Two-electron density-matrix bounds for the p-xylylene radical cation (C₈H₈⁺), (7e, 8o)

The model geometry is planar D2h, with these bond lengths in Å: C1–C2, C5–C6 1.37; C2–C3, C2–C8, C4–C5, C5–C7 1.44; C3–C4, C7–C8 1.36; C1–H1, C1–H2, C6–H5, C6–H6 1.08; C3–H3, C4–H4, C7–H7, C8–H8 1.08. Angles: C4–C3–C2 121°, H3–C3–C2 118°, H1–C1–C2 121°. H is the Coulomb Hamiltonian of 7 electrons in the 8 natural orbitals of a ²B₃u CASSCF/6-31G solution, with 24 inner orbitals (8 ag, 4 b₃g, 7 b₁u, 5 b₂u) kept full. This finite model is defined by its integrals in double precision, and its lower bounds say nothing about the continuum.

Orbitals (D2h labels; main atomic weights):
1 (b₃u): π(C–C); C3/C4/C7/C8 2p 58%, C2/C5 2p 34%
2 (b₁g): π(C3–C4, C7–C8); C3/C4/C7/C8 2p 100%
3 (b₂g): π(C1–C2, C5–C6); C2/C5 2p 53%, C1/C6 2p 35%
4 (b₃u): nonbonding π; C1/C6 2p 68%, C3/C4/C7/C8 2p 24%
5 (b₂g): mixed π; C1/C6 2p 59%, C3/C4/C7/C8 2p 27%
6 (au): π*(C3–C4, C7–C8); C3/C4/C7/C8 2p 100%
7 (b₃u): π*(C–C); C2/C5 2p 58%, C1/C6 2p 24%
8 (b₂g): π*(C–C); C3/C4/C7/C8 2p 61%, C2/C5 2p 33%

The determinant Φ with occupations |22210000⟩ and unpaired spins up lies at −307.1926 hartree. E is H's lowest doublet eigenvalue, in millihartree (mEh) from there, and −E will be called the correlation energy. How closely does each positivity condition bound E, and what does it forbid?

Energy bounds are rounded outwards (lower ones down, upper ones up). The gaps and percentages that follow come from the printed numbers, and are rounded down where marked ≥.

⟨H⟩ is linear in the one- and two-electron density matrices (the moments), so its minimum under conditions that every state obeys is a lower bound, here certified in interval arithmetic. The minimizing moments are called the optimum. With annihilators a, occupations n = a†a and their total N, ⟨B†B⟩ ≥ 0 for any linear combination B of monomials aa (D), a†a† (Q) or a†a (G). For aaa (T1) or a†aa (T2), the three-electron terms cancel in ⟨B†B + BB†⟩ ≥ 0. With S_z = S = 1/2, the sum rules are ⟨X(N↑ − 4)⟩ = ⟨X(N↓ − 3)⟩ = ⟨XS₊⟩ = 0 for X = 1 or a†a. They fix 6 ↑↑, 12 ↑↓ and 3 ↓↓ electron pairs, and 6, 20 and 10 hole pairs. The 840 distinct moments fill blocks of these sizes.
operators | Ag | B₁g | B₂g | B₃g | Au | B₁u | B₂u | B₃u
D, Q, ΔS_z = 0 | 20 | 0 | 0 | 12 | 0 | 20 | 12 | 0
D, Q, ΔS_z = ±1 | 6 | 0 | 0 | 6 | 0 | 10 | 6 | 0
G, ΔS_z = 0 | 40 | 0 | 0 | 24 | 0 | 40 | 24 | 0
G, ΔS_z = ±1 | 20 | 0 | 0 | 12 | 0 | 20 | 12 | 0
T1, ΔS_z = ±1/2 | 0 | 52 | 60 | 0 | 52 | 0 | 0 | 60
T1, ΔS_z = ±3/2 | 0 | 15 | 13 | 0 | 15 | 0 | 0 | 13
T2, ΔS_z = ±1/2 | 0 | 164 | 204 | 0 | 164 | 0 | 0 | 204
T2, ΔS_z = ±3/2 | 0 | 52 | 60 | 0 | 52 | 0 | 0 | 60

H couples Φ by V = 100 mEh to a function with occupations |22111000⟩ that lies Δ = 408 above it, so those two alone reach about Δ/2 − √(V² + Δ²/4) = −23. Full CI (602 ²B₃u functions) gives a state Ψ with the leading weights |22210000⟩ 0.841, |22111000⟩ 0.045, |20210200⟩ 0.014, |22012000⟩ 0.013, |11211100⟩ 0.0097, |11210101⟩ 0.0079 and occupations 1.948, 1.911, 1.882, 0.991, 0.121, 0.078, 0.039, 0.031. Ψ proves E ≤ −104.634 and is numerically exact, so a lower bound's gap to that is its own slack. Among cheaper upper bounds, CISD (75 functions) gives −95.6, CISDT (251 functions) gives −100.6 and CISDTQ (469 functions) gives −104.464, with excitations counted by orbital occupations.

In the ladder, Pauli caps each spin orbital at one electron. An eigenvalue is the least value of a condition's mean square over B with coefficients of norm 1, and the last column has those below −10⁻⁵ of the next two conditions, at each optimum.
conditions | E ≥ | gap | gap over −E | seconds | eigenvalues
D | −1986 | 1881.366 | 1798% | 0.6 | Q −2.5, G −8.8
D+Pauli | −1525 | 1420.366 | 1357% | 0.6 | Q −0.94, G −4.4
DQ | −711 | 606.366 | 580% | 0.8 | G −2.3, T1 −0.50
DG | −130.7 | 26.066 | 25% | 1 | Q −0.037, T1 −0.041
DQG | −127.4 | 22.766 | 22% | 1.1 | T1 −0.025, T2 −0.037
DQG+T1 | −113.15 | 8.516 | 8.1% | 2.4 | T2 −0.0082
DQG+T2 | −106.217 | 1.583 | 1.5% | 13 | T1 −0.0014
DQG+T1+T2 | −105.916 | 1.282 | 1.2% | 13 | –

D alone lets orbital 3 [π(C1–C2, C5–C6)] hold 3.36 electrons, and Pauli closes 25% of the D gap.

The D+Pauli optimum violates Q, for example on orbitals 2 [π(C3–C4, C7–C8)] and 3 [π(C1–C2, C5–C6)]. For B = a†₂↑a†₃↑, B†B = (1−n₂↑)(1−n₃↑) = 1 − n₂↑ − n₃↑ + n₂↑n₃↑ has the mean 0.002 in Ψ, but −0.869 in that optimum. In all, Q closes 57% of the D+Pauli gap. Imposing this inequality alone gives E ≥ −1482, or 5.3% of the gain from Q. All of Q on these 2 orbitals gives E ≥ −1430, or 12% of that gain.

The DQ optimum violates G, for example on orbitals 2 [π(C3–C4, C7–C8)] and 6 [π*(C3–C4, C7–C8)]. For B = a†₂↑a₆↑, B†B = (1−n₂↑)n₆↑ = n₆↑ − n₂↑n₆↑ has the mean 0.022 in Ψ, but −0.997 in that optimum. In all, G closes 96% of the DQ gap. Imposing this inequality alone gains next to nothing. All of G on these 2 orbitals gives E ≥ −709, or 0.3% of the gain from G.

The DG optimum violates Q, for example on orbitals 2 [π(C3–C4, C7–C8)], 4 [nonbonding π] and 6 [π*(C3–C4, C7–C8)]. Take B₁ = a†₆↑a†₆↓, B₂ = a†₄↑a†₄↓ and B₃ = a†₂↑a†₂↓.
rounded mean of | Ψ | DG
B₁†B₁ = (1−n₆↑)(1−n₆↓) = 1 − n₆↑ − n₆↓ + n₆↑n₆↓ | 0.942 | 0.927
B₂†B₂ = (1−n₄↑)(1−n₄↓) = 1 − n₄↑ − n₄↓ + n₄↑n₄↓ | 0.018 | 0.037
B₃†B₃ = (1−n₂↑)(1−n₂↓) = 1 − n₂↑ − n₂↓ + n₂↑n₂↓ | 0.026 | 0.024
B₁†B₂ = a₆↓a₆↑a†₄↑a†₄↓ = a†₄↑a†₄↓a₆↓a₆↑ | −0.001 | 0.004
B₁†B₃ = a₆↓a₆↑a†₂↑a†₂↓ = a†₂↑a†₂↓a₆↓a₆↑ | −0.123 | −0.127
B₂†B₃ = a₄↓a₄↑a†₂↑a†₂↓ = a†₂↑a†₂↓a₄↓a₄↑ | 0.000 | −0.025
For B = B₁ + 3B₂ + 6B₃, the last column gives ⟨B†B⟩ = 0.927 + 9×0.037 + 36×0.024 + 6×0.004 − 12×0.127 − 36×0.025 = −0.276, against 0.558 in Ψ. In all, Q closes 13% of the DG gap. Imposing this 3×3 block alone gains next to nothing. All of Q on these 3 orbitals gains next to nothing.

The DQG optimum violates T1, for example on orbitals 1 [π(C–C)], 2 [π(C3–C4, C7–C8)] and 6 [π*(C3–C4, C7–C8)]. For B = a₆↑a₂↓a₁↓ (braces are anticommutators), {B†, B} = n₁↓n₂↓n₆↑ + (1−n₁↓)(1−n₂↓)(1−n₆↑) = 1 − n₁↓ − n₂↓ − n₆↑ + n₁↓n₂↓ + n₁↓n₆↑ + n₂↓n₆↑ has the mean 0.003 in Ψ, but −0.006 in that optimum. In all, T1 closes 63% of the DQG gap. Imposing this inequality alone gains next to nothing. All of T1 on these 3 orbitals gains next to nothing.

The DQG optimum violates T2, for example on orbitals 1 [π(C–C)], 3 [π(C1–C2, C5–C6)], 4 [nonbonding π], 5 [mixed π] and 7 [π*(C–C)]. Take B₁ = a†₁↓a₇↑a₅↓, B₂ = a†₁↓a₅↑a₄↓ and B₃ = a†₁↓a₄↑a₃↓.
rounded mean of | Ψ | DQG
{B₁†, B₁} = (1−n₁↓)n₅↓n₇↑ + n₁↓(1−n₅↓)(1−n₇↑) = n₁↓ − n₁↓n₅↓ − n₁↓n₇↑ + n₅↓n₇↑ | 0.929 | 0.925
{B₂†, B₂} = (1−n₁↓)n₄↓n₅↑ + n₁↓(1−n₄↓)(1−n₅↑) | 0.895 | 0.872
{B₃†, B₃} = (1−n₁↓)n₃↓n₄↑ + n₁↓(1−n₃↓)(1−n₄↑) | 0.057 | 0.042
{B₁†, B₂} = [(1−n₁↓) + n₁↓]a†₅↓a†₇↑a₅↑a₄↓ = a†₅↓a†₇↑a₅↑a₄↓ | −0.012 | −0.018
{B₁†, B₃} = [(1−n₁↓) + n₁↓]a†₅↓a†₇↑a₄↑a₃↓ = a†₅↓a†₇↑a₄↑a₃↓ | 0.058 | 0.088
{B₂†, B₃} = [(1−n₁↓) + n₁↓]a†₄↓a†₅↑a₄↑a₃↓ = a†₄↓a†₅↑a₄↑a₃↓ | −0.167 | −0.184
For B = B₁ − 2B₂ − 9B₃, the last column gives ⟨B†B + BB†⟩ = 0.925 + 4×0.872 + 81×0.042 + 4×0.018 − 18×0.088 − 36×0.184 = −0.321, against 2.118 in Ψ. In all, T2 closes 93% of the DQG gap. Imposing this 3×3 block alone gains next to nothing. All of T2 on these 5 orbitals gives E ≥ −125.5, or 9.0% of the gain from T2.

T2 closes 85% of the DQG+T1 gap. Its eigenvalue −0.0082 at that optimum belongs to B = 0.38 a†₈↓a₆↓a₆↑ + 0.32 n₃↓a₅↑ + 0.25 a†₈↓a₇↓a₇↑ − 0.21 n₂↓a₅↑ − 0.20 n₂↑a₅↑ + …

The optima's moments, here and above, are uncertified. In this selection, n with no arrow counts both spins, and S is an orbital's spin.
rounded mean of | Ψ | DQG+T1+T2 | DQG+T1 | DQG | DQ
n₁ | 1.948 | 1.946 | 1.945 | 1.935 | 0.994
n₂ | 1.911 | 1.904 | 1.878 | 1.840 | 1.000
n₃ | 1.882 | 1.877 | 1.868 | 1.868 | 0.995
n₄ | 0.991 | 0.993 | 0.999 | 1.006 | 0.992
n₅ | 0.121 | 0.126 | 0.142 | 0.148 | 0.930
n₆ | 0.078 | 0.082 | 0.089 | 0.107 | 0.785
n₇ | 0.039 | 0.041 | 0.046 | 0.056 | 0.693
n₈ | 0.031 | 0.032 | 0.033 | 0.040 | 0.610
a†₆↑a†₆↓a₂↓a₂↑ | −0.123 | −0.124 | −0.124 | −0.125 | −0.535
a†₅↑a†₅↓a₃↓a₃↑ | −0.109 | −0.110 | −0.112 | −0.116 | −0.404
a†₇↑a†₇↓a₃↓a₃↑ | −0.061 | −0.061 | −0.061 | −0.068 | 0.275
S₃·S₄ | −0.023 | −0.023 | −0.025 | −0.025 | 0.058
S₄·S₅ | −0.021 | −0.021 | −0.024 | −0.032 | −0.077

So −105.916 ≤ E ≤ −104.634. CISD provably holds at least 95.6/127.4 ≥ 75.0% of the correlation energy by DQG, and 95.6/105.916 ≥ 90.2% by DQG+T1+T2.